Barta bounds for the 2pσ level of FH⁹⁺ at R = 0.3

An electron in ℝ³ has H = −½Δ − 9/r_A − 1/r_B in atomic units, with A and B fixed 0.3 apart. With ξ = (r_A+r_B)/0.3 and η = (r_B−r_A)/0.3, 2pσ is f(ξ)g(η), where f has no node and g has one node. We enclose its energy E without any integral.

Bounds are rounded outwards (lower ones down, upper ones up). Gaps come from the printed bounds.

For E = −(200/9)p², 2r_Ar_B(H−E) acts on fg as the sum of
X = −(ξ²−1)∂² − 2ξ∂ + p²(ξ²−1) − 3ξ and Y = −(1−η²)∂² + 2η∂ + p²(1−η²) − 2.4η.
X's lowest eigenvalue α and Y's second β grow with p and cancel at 2pσ, so α + β ≥ 0 at some p proves E ≥ −(200/9)p². Barta's inequality, applied between the nodes, keeps them within the ranges of Xf/f and Yg/g for trial functions with the right numbers of nodes. These ratios have poles unless Xf and Yg vanish at the nodes.

From below, take p = 0.7695, t = (ξ−1)/(ξ+1) in [0,1), and f = (ξ+1)^(0.95) e^(−0.7695ξ)h(t). Then Xf/f has the term (1.539×1.95 − 3)ξ ≥ 0.00105, and the rest is −2.4121 − 0.9025t − [t(1−t)²h″ + (1 − 3.178t − 0.9t²)h′]/h. Put h = exp(∫v dt) with v = 0.243. That makes the rest
−2.6551 − 0.1893t + 0.3368t² − 0.0590t³,
whose turning and end values are −2.6551 at t = 0, −2.6831 at 0.31 and −2.5666 at 1. Adding the ξ term's 0.00105, α ≥ −2.683.
Put g = (η−0.476)exp(∫v dη) with v = ℓ + (η−0.476)(0.045 − 0.011η), where ℓ ≈ 0.6154 has the least degree that makes Yg vanish at 0.476. Then Yg/g = 0.5921 − 2.4η − 0.5921η² − (1−η²)(0.4031 + 0.0377η − 0.0105η² − 0.0011η³ + 0.0001η⁴) + 2η(0.5940 + 0.0502η − 0.011η²) − (−2.4959 − 1.2529η − 0.09η² + 0.022η³), the last bracket coming from differentiating the factor (η−0.476). That is
2.6849 + 0.0033η + 0.0120η² − 0.0052η³ − 0.0107η⁴ − 0.0011η⁵ + 0.0001η⁶,
whose turning and end values are 2.6894 at η = −1, 2.6894 at −0.999, 2.6847 at −0.13, 2.6887 at 0.64 and 2.6833 at 1. So β ≥ 2.683, α + β ≥ 0, and E ≥ −(200/9)(0.7695)² ≥ −13.159. Here and below, coefficients are shown rounded, but each step and value uses the exact ones.

From above, take p = 0.76, and f = (ξ+1)^(0.973) e^(−0.76ξ)h(t). Then Xf/f has the term (1.52×1.973 − 3)ξ ≤ −0.00104, and the rest is −2.4520 − 0.9467t − [t(1−t)²h″ + (1 − 3.094t − 0.946t²)h′]/h. Put h = exp(∫v dt) with v = 0.235. That makes the rest
−2.6870 − 0.2749t + 0.3328t² − 0.0552t³,
whose turning and end values are −2.6870 at t = 0, −2.7484 at 0.47 and −2.6843 at 1. Adding the ξ term's −0.00104, α ≤ −2.685.
Put g = (η−0.476)exp(∫v dη) with v = ℓ + (η−0.476)(0.042 − 0.009η), where ℓ ≈ 0.6154 has the least degree that makes Yg vanish at 0.476. Then Yg/g = 0.5776 − 2.4η − 0.5776η² − (1−η²)(0.4008 + 0.0371η − 0.0086η² − 0.0008η³ + (8×10⁻⁵)η⁴) + 2η(0.5955 + 0.0463η − 0.009η²) − (−2.5019 − 1.2489η − 0.084η² + 0.018η³)
= 2.6787 + 0.0027η + 0.0084η² + 0.0020η³ − 0.0087η⁴ − 0.0008η⁵ + (8×10⁻⁵)η⁶,
whose turning and end values are 2.6747 at η = −1, 2.6787 at −0.51, 2.6784 at −0.18, 2.6834 at 0.81 and 2.6823 at 1. So β ≤ 2.684, α + β ≤ −0.001, and E ≤ −(200/9)(0.76)² ≤ −12.83.

At p = 0.7695, α's floor −2.683 becomes −3.32 without the coefficient 0.243. At p = 0.7695, β's floor 2.683 becomes 2.16 with the node 0.476 at 0.426, 2.42 with the node 0.476 at 0.526, 2.55 without the coefficient 0.045 and 2.656 without the coefficient −0.011. Without (ξ+1)^(0.95), Xf/f would fall like −1.461ξ and give no bound.

Tuning p, the nodes and the polynomials in the two exponents, of the listed degrees in t and η, gives these bounds on E. It starts from a fit to the finite-difference results below. The slack is how far the floors lie under α and β at the true p.
degrees | lower | upper | gap/(−E) | slack under α, β | time
0, 1 | −16.6 | −11.1 | 42% | 0.6, 0.1 | 60 ms
0, 2 | −15.7 | −11.4 | 33% | 0.6, 0.02 | 0.1 s
1, 3 | −13.14 | −12.87 | 2.1% | 0.009, 0.001 | 0.1 s
1, 4 | −13.14 | −12.88 | 2.0% | 0.009, 3×10⁻⁵ | 0.2 s
2, 5 | −13.0966 | −13.0874 | 0.070% | 0.001, 3×10⁻⁶ | 0.1 s
3, 7 | −13.09067 | −13.09014 | 0.0040% | 3×10⁻⁵, <10⁻⁶ | 0.2 s
4, 9 | −13.090562 | −13.090537 | 0.00019% | 3×10⁻⁶, <10⁻⁶ | 0.2 s

Finite differences, uncertified, give E ≈ −13.0905 and α = −β ≈ −2.685, with g vanishing at η ≈ 0.476.